Two strictly correlated electrons in a dome-shaped dot with an exponential core

In the continuous plane, two electrons have a density ρ that is the sum of a part ∝ exp(−2r), holding 1.5, and a part ∝ (1 − r²/16)³ for r < 4, holding 0.5. Pairs at distance d repel with w = 1/d − 1/√(d² + 16). V is the least mean repulsion of any plan, a joint distribution of the two positions with density ρ.

Bounds on the repulsion are rounded outwards (lower ones down, upper ones up). Gaps come from the printed numbers.

The distance is at most r₁ + r₂, with equality on opposite sides of the centre. Its mean is therefore at most ∫rρ ≈ 1.5·1 + 0.5·1.625 ≈ 2.313, and as w is falling and convex, V ≥ w(∫rρ) ≥ 0.215. Convexity also makes it best to match small radii with large ones, since swapping partners brings two distances closer together whenever one pair has both larger radii. With N(r) the mean number within r, the optimal plan has N(r₁) = t and N(r₂) = 2 − t, for t uniform in (0, 1). The two radii meet at r = 0.995.

To bound its energy, cut t into K equal slices. Since w is convex, a pair's mean repulsion in a slice is at least w at its mean distance (Jensen), and at most the chord of w there, drawn across all distances that the positions' ranges allow (w at the least, if they are unbounded). For K = 5, with the chords from unrounded radii:
t | inner radius | outer radius | mean distance | repulsion ≥ | ≤
0 to 0.2 | 0 to 0.306 | 2.25 to ∞ | 0.194 + 2.75 | 0.138 | 0.227
0.2 to 0.4 | 0.306 to 0.478 | 1.78 to 2.25 | 0.394 + 2.00 | 0.203 | 0.212
0.4 to 0.6 | 0.478 to 0.641 | 1.46 to 1.78 | 0.5596 + 1.613 | 0.240 | 0.247
0.6 to 0.8 | 0.641 to 0.811 | 1.21 to 1.46 | 0.725 + 1.33 | 0.264 | 0.270
0.8 to 1 | 0.811 to 0.995 | 0.995 to 1.21 | 0.901 + 1.10 | 0.276 | 0.282

Averaging over the slices, with the last upper bound standing for V in gap/V:
K | V ≥ | V ≤ | gap/V | time
1 | 0.215 | 0.763 | 243% | <0.01 s
2 | 0.221 | 0.345 | 55% | <0.01 s
5 | 0.2242 | 0.2476 | 10% | <0.01 s
20 | 0.22557 | 0.22793 | 1.0% | 0.03 s
100 | 0.225749 | 0.226029 | 0.12% | 0.1 s
500 | 0.225777 | 0.225809 | 0.014% | 0.6 s

The dual certificate is the Kantorovich potential u, with u′(r) = w′(r + f), where f is the partner's radius, and u(∞) = 0. Then u(r₁) + u(r₂) − w(d) is greatest on the plan, where it equals 0.599, so V = ∫ρu − 0.599. Uncertified values:
r | N(r) | f | w(r + f) | u(r) | u(f)
0.059 | 0.010 | 3.59 | 0.089 | 0.597 | 0.091
0.14 | 0.051 | 2.94 | 0.127 | 0.592 | 0.134
0.26 | 0.153 | 2.41 | 0.167 | 0.580 | 0.186
0.39 | 0.295 | 2.00 | 0.204 | 0.562 | 0.240
0.52 | 0.451 | 1.69 | 0.234 | 0.541 | 0.292
0.64 | 0.598 | 1.46 | 0.255 | 0.518 | 0.336
0.77 | 0.753 | 1.261 | 0.269 | 0.490 | 0.379
0.9 | 0.900 | 1.097 | 0.277 | 0.461 | 0.415
1 | 1.005 | 0.9907 | 0.279 | 0.438 | 0.440
1.3 | 1.279 | 0.742 | 0.267 | 0.370 | 0.496
1.8 | 1.609 | 0.470 | 0.223 | 0.273 | 0.549
2.4 | 1.845 | 0.263 | 0.167 | 0.187 | 0.580